Order of two Bloch levels at M in a hexagonal lattice with space group P6₃/mmc

A particle in the infinite continuum has H = −∇² + V, with

V = 0.5 C₁ − 0.5 C₂
C₁ = cos x + cos y + cos(x − y)
C₂ = [sin 2x − sin 2y − sin(2x − 2y)] sin z

The coordinates are the phases bᵢ·r of the cell's reciprocal basis, so ∇² = ∂x² + ∂x∂y + ∂y² + 0.5∂z², with energies in units of ħ²b₁²/2m. Reciprocal vectors G = (h, j, l) have integer entries, and |G|² = h² + hj + j² + 0.5l².

At Bloch vector k = (1/2, 0, 0), sector A is even under (x, y, z) → (x, y, −z + π) and (x, x − y, −z + π), and odd under (−x, −x + y, z + π). Sector B is even under (−x, −x + y, z + π), (x, y, −z + π) and (x, x − y, z). Bound their lowest levels, E_A and E_B, and Δ = E_B − E_A.

Bounds are rounded outwards (lower ones down, upper ones up). Percentages, and bounds on Δ for this V, come from the printed numbers.

Term by term V ≥ −(0.5×3 + 0.5×3) = −3, and subdividing the cell proves V ≥ v = −2.05.

Sector A has symmetrized waves of kinetic energy 0.25, 0.75, 1.25, …, of which 16 are needed.

function | kinetic energy t | mean square
f₁ = sin(x/2) | 0.25 | 1/2
f₂ = cos(x/2 − y) sin z | 1.25 | 1/4
f₃ = sin(3x/2 − y) + sin(x/2 + y) | 1.75 | 1
f₄ = sin(3x/2) | 2.25 | 1/2
f₅ = cos(3x/2 − y) sin z + cos(x/2 + y) sin z | 2.25 | 1/2
f₆ = cos(3x/2) sin z | 2.75 | 1/4
f₇ = sin(3x/2 − 2y) − sin(x/2 − 2y) | 3.25 | 1
f₈ = cos(3x/2 − 2y) sin z + cos(x/2 − 2y) sin z | 3.75 | 1/2
f₉ = sin(5x/2 − y) + sin(3x/2 + y) | 4.75 | 1
f₁₀ = cos(5x/2 − y) sin z + cos(3x/2 + y) sin z | 5.25 | 1/2
f₁₁ = sin(5x/2 − 2y) + sin(x/2 + 2y) | 5.25 | 1
f₁₂ = cos(5x/2 − 2y) sin z + cos(x/2 + 2y) sin z | 5.75 | 1/2
f₁₃ = cos(5x/2) sin z | 6.75 | 1/4
f₁₄ = cos(3x/2 − 3y) sin z | 7.25 | 1/4
f₁₅ = cos(7x/2 − y) sin z + cos(5x/2 + y) sin z | 10.25 | 1/2
f₁₆ = cos(7x/2 − 3y) sin z + cos(x/2 + 3y) sin z | 11.25 | 1/2

C₁f₁ = −(1/2) f₁ + (1/2) f₃ + (1/2) f₄
C₂f₁ = (1/2) f₆ − (1/2) f₈ + (1/2) f₁₂ − (1/2) f₁₃
Vf₁ = −0.25 f₁ + 0.25 f₃ + 0.25 f₄ − 0.25 f₆ + 0.25 f₈ − 0.25 f₁₂ + 0.25 f₁₃
C₁f₃ = f₁ + f₄ + (1/2) f₇ + (1/2) f₉ + (1/2) f₁₁
C₂f₃ = −f₂ + (1/2) f₅ + (1/2) f₁₀ − f₁₄ − (1/2) f₁₅ + (1/2) f₁₆
Vf₃ = 0.5 f₁ + 0.5 f₂ + 0.5 f₄ − 0.25 f₅ + 0.25 f₇ + 0.25 f₉ − 0.25 f₁₀ + 0.25 f₁₁ + 0.5 f₁₄ + 0.25 f₁₅ − 0.25 f₁₆

So f₁ has energy θ = 0.25 − 0.25 = 0, and squared couplings (after normalization) w₃ = 0.25²×2 = 0.125, w₄ = 0.25² = 0.0625, w₆ = 0.25²/2 = 0.03125, w₈ = 0.25² = 0.0625, w₁₂ = 0.25² = 0.0625 and w₁₃ = 0.25²/2 = 0.03125. Orthogonal to f₁ and f₃, H ≥ t + v ≥ 0.75 − 2.05 = −1.3. So E = −1.31 is a lower bound if the Schur complement of H − E on f₁ and f₃ is nonnegative. Each other function lowers that by at most the product of its couplings over t + v − E, which leaves 1/2 × [[a, b], [b, c]], with
a = 1.31 − 0.0625/1.51 − 0.03125/2.01 − 0.0625/3.01 − 0.0625/5.01 − 0.03125/6.01 ≥ 1.214
c = 6.12 − 0.125/0.51 − 0.3125/1.51 − 0.125/2.51 − 0.125/4.01 − 0.1875/4.51 − 0.125/6.51 − 0.0625/9.51 − 0.0625/10.51 ≥ 5.513
|b| = |0.5 − 0.125/1.51| ≤ 0.418
As a > 0 and ac ≥ b², E_A ≥ −1.31. From above, f₁ + u f₃ has energy (u + 3.5 u²)/(1 + 2 u²), and u = −0.14 gives E_A ≤ −0.06.

Sector B starts at t = 0.25, 0.75, 0.75, …, of which twelve are needed.

function | t | mean square
g₁ = cos(x/2) | 0.25 | 1/2
g₂ = cos(x/2 − y) | 0.75 | 1/2
g₃ = cos(3x/2 − y) + cos(x/2 + y) | 1.75 | 1
g₄ = cos(3x/2) | 2.25 | 1/2
g₅ = sin(3x/2 − y) sin z + sin(x/2 + y) sin z | 2.25 | 1/2
g₆ = sin(3x/2) sin z | 2.75 | 1/4
g₇ = cos(3x/2 − 2y) + cos(x/2 − 2y) | 3.25 | 1
g₈ = sin(3x/2 − 2y) sin z − sin(x/2 − 2y) sin z | 3.75 | 1/2
g₉ = sin(5x/2 − y) sin z + sin(3x/2 + y) sin z | 5.25 | 1/2
g₁₀ = sin(5x/2 − 2y) sin z + sin(x/2 + 2y) sin z | 5.75 | 1/2
g₁₁ = sin(5x/2) sin z | 6.75 | 1/4
g₁₂ = sin(5x/2 − 3y) sin z − sin(x/2 − 3y) sin z | 8.25 | 1/2

C₁g₁ = (1/2) g₁ + g₂ + (1/2) g₃ + (1/2) g₄
C₂g₁ = (1/2) g₆ − (1/2) g₈ − (1/2) g₁₀ + (1/2) g₁₁
Vg₁ = 0.25 g₁ + 0.5 g₂ + 0.25 g₃ + 0.25 g₄ − 0.25 g₆ + 0.25 g₈ + 0.25 g₁₀ − 0.25 g₁₁
C₁g₂ = g₁ + (1/2) g₃ + (1/2) g₇
C₂g₂ = −(1/2) g₅ + (1/2) g₉ − (1/2) g₁₂
Vg₂ = 0.5 g₁ + 0.25 g₃ + 0.25 g₅ + 0.25 g₇ − 0.25 g₉ + 0.25 g₁₂

Here θ = 0.25 + 0.25 = 0.5, and w₂ = 0.5² = 0.25, w₃ = 0.25²×2 = 0.125, w₄ = 0.25² = 0.0625, w₆ = 0.25²/2 = 0.03125, w₈ = 0.25² = 0.0625, w₁₀ = 0.25² = 0.0625 and w₁₁ = 0.25²/2 = 0.03125. Keeping g₁ and g₂, with E = −1.31 below 0.75 − 2.05:
a = 1.81 − 0.125/1.01 − 0.0625/1.51 − 0.03125/2.01 − 0.0625/3.01 − 0.0625/5.01 − 0.03125/6.01 ≥ 1.59
c = 2.06 − 0.125/1.01 − 0.0625/1.51 − 0.125/2.51 − 0.0625/4.51 − 0.0625/7.51 ≥ 1.822
|b| = |0.5 − 0.125/1.01| ≤ 0.377
As a > 0 and ac ≥ b², E_B ≥ −1.31. From above, g₁ + u g₂ has energy (0.5 + u + 0.75 u²)/(1 + u²), and u = −0.78 gives E_B ≤ 0.11.

So far −1.25 ≤ Δ ≤ 1.42, which leaves the order open. Now let P project on a sector's n functions of least kinetic energy, listed above or not. Ritz's upper bound ignores the rest. Schur's lower bound keeps the couplings to them, but lowers V to −2.05 among them. Aronszajn's lowers W = V + 2.05 ≥ 0 to WP(PWP)⁻¹PW, and also bounds the second level, which Temple's inequality needs.

sector | n | Ritz (upper) | Schur | Aronszajn | Temple | (upper − best lower)/splitting | time
A | 1 | 0.00 | −1.31 | −1.31 | no bound | 882% | 3 ms
A | 3 | 0.00 | −0.63 | −0.53 | no bound | 357% | 3 ms
A | 7 | −0.085 | −0.199 | −0.182 | −0.504 | 65% | 3 ms
A | 18 | −0.117 | −0.147 | −0.145 | −0.317 | 19% | 5 ms
A | 40 | −0.13717 | −0.13766 | −0.13765 | −0.14502 | 0.32% | 8 ms
A | 91 | −0.1375733 | −0.1375799 | −0.1375798 | −0.1377679 | 0.0044% | 21 ms
A | 207 | −0.13757923 | −0.13757925 | −0.13757925 | −0.13757945 | 1.3×10⁻⁵% | 70 ms
B | 1 | 0.50 | −1.45 | −1.33 | no bound | 1232% | 4 ms
B | 3 | 0.11 | −0.48 | −0.39 | no bound | 337% | 4 ms
B | 7 | 0.08 | −0.09 | −0.06 | −1.14 | 94% | 5 ms
B | 18 | 0.026 | 0.005 | 0.005 | −0.276 | 14% | 5 ms
B | 40 | 0.01136 | 0.01090 | 0.01091 | −0.00307 | 0.30% | 7 ms
B | 94 | 0.0109749 | 0.0109686 | 0.0109686 | 0.0106151 | 0.0042% | 20 ms
B | 208 | 0.01096917 | 0.01096915 | 0.01096915 | 0.01096839 | 1.3×10⁻⁵% | 65 ms

Hence 0.14854838 ≤ Δ ≤ 0.14854842, and A is lower. Among all the levels at this k (uncertified), E_A is band 1 and E_B is band 2.

First-order perturbation theory gives Δ = 0.5. Second order gives 0 − 0.125/1.5 − 0.0625/2 − 0.03125/2.5 − 0.0625/3.5 − 0.0625/5.5 − 0.03125/6.5 ≈ −0.161 for A, which is provably too low, by about 16% of |Δ|. For B it gives 0.5 − 0.25/0.5 − 0.125/1.5 − 0.0625/2 − 0.03125/2.5 − 0.0625/3.5 − 0.0625/5.5 − 0.03125/6.5 ≈ −0.161, which is provably too low, by about 116% of |Δ|.

By Hellmann–Feynman, ⟨C⟩ is a level's slope in that term's amplitude. The means in the converged states are uncertified, and the last column is proved.

term | mean in f₁ | in state A | in g₁ | in state B | Δ without the term
C₁ | −1/2 | −0.82 | 1/2 | −0.84 | [−0.000001, 0.000001]
C₂ | 0 | 0.22 | 0 | 0.27 | [0.160, 0.161]